Glauber dynamics of the Ising antiferromagnet in a field on the diamond lattice

Every site of the diamond lattice (each site has 4 neighbours) has a spin + or −. A configuration's weight has a factor 2/3 per bond with equal spins and 2 per +. At rate 1 each site is redrawn given the rest. Bound the generator's least nonzero decay rate Δ, for all large periodic systems whose sides are multiples of 6 cells.

All bounds and ranges are rounded outwards (lower limits down, upper ones up). The percentage width comes from the printed bounds.

Dobrushin's bound. A one-site difference between two coupled copies heals at rate 1. It spreads to a neighbour no faster than its influence, the total variation by which it changes that neighbour's law. So Δ ≥ 1 − Σ influence. Throughout, outside neighbours are treated as independent, even if shared or adjacent, which only adds cases. A site's law, as one neighbour (the partner) changes, with one row for each value of its odds:
other neighbours | odds +:− without the partner | P(+) if the partner is +, − | influence
+++ | 16:27 | 32/113, 8/17 | 360/1921
++− | 4:3 | 8/17, 2/3 | 10/51
+−− | 3:1 | 2/3, 9/11 | 5/33
−−− | 27:4 | 9/11, 81/89 | 90/979
Here 1 − (4·10/51) gives Δ ≥ 11/51.

Pairs. Minus the generator is a sum H of projectors hₓ = 1 − (conditional average over site x), which commute unless adjacent, so H² ≥ H + Σ{h,h′} over bonds. Also {h,h′} ≥ −c(h + h′), with c the two sites' maximal correlation given the rest. The largest distinct values:
their odds without each other | joint weights | c²
4:3, 4:3 | [[16,18], [18,9]] | 180²/(34·27·34·27) = 100/2601
So the largest c equals the largest influence, and this gains nothing on Dobrushin.

The coefficient of h may depend on the other sites, which h leaves alone. An exact check shows {h,h′} + ah + a′h′ ≥ 0 with these a, listed by the site's odds without its partner, for partner +, −:
16:27 → 0.18, 0.2; 27:4 → 0.09, 0.18; 4:3 → 0.18, 0.23; 3:1 → 0.14, 0.22
Over its bonds, a site's a add up to 4·0.18 = 0.72 amid ++++; 0.2 + 3·0.18 = 0.74 amid +++−; 2·0.23 + 2·0.14 = 0.74 amid ++−−; 0.09 + 3·0.22 = 0.75 amid +−−−; 4·0.18 = 0.72 amid −−−−. The largest possible sum is 0.75, so Δ ≥ 0.25.

Clusters. A semidefinite program shares the products in H² among the bonds and the connected sets of k sites, so that each set's Σb{h,h′} + Σah is ≥ 0 for every boundary. Then Δ ≥ 1 − Σa, summed over the sets that contain a site.
k | shapes | boundary cases | Δ ≥ (each a constant) | Δ ≥ (each a depends on the neighbours) | unknowns in the latter | seconds
2 | 1 | 10 | 0.215 | 0.280 | 8 | 0.01
3 | 1 | 40 | 0.225 | 0.293 | 27 | 0.06
4 | 2 | 128 | 0.239 | 0.297 | 50 | 0.8
5 | 3 | 519 | 0.271 | 0.301 | 105 | 21
Without the positive products of non-neighbours, k = 5 gives 0.293.

Upper bound. Δ ≤ ⟨H²⟩/⟨H⟩ for any test function. Take Σεₓuₓ, with u = 1, −1 on +, − and ε alternating in sign. With dₓ = hₓuₓ, the ratio is 1 + 2Σ_bonds Re(ε*ε′)⟨dd′⟩/Σ_sites |ε|²⟨d²⟩. Each average lies between its extremes over all boundary conditions of a surrounding patch:
patch | ⟨d²⟩ | ⟨dd′⟩ | Δ ≤
8 sites (0.01 s) | 0.681 to 0.906 | 0.108 to 0.171 | 0.524
10 sites (0.01 s) | 0.693 to 0.902 | 0.109 to 0.17 | 0.517
14 sites (0.02 s) | 0.715 to 0.89 | 0.114 to 0.168 | 0.488
20 sites (0.5 s) | 0.742 to 0.882 | 0.12 to 0.162 | 0.456
Per cell, the last is 1 + (−8·0.12)/(2·0.882). So 0.301 ≤ Δ ≤ 0.456, a width of 34% of the upper bound.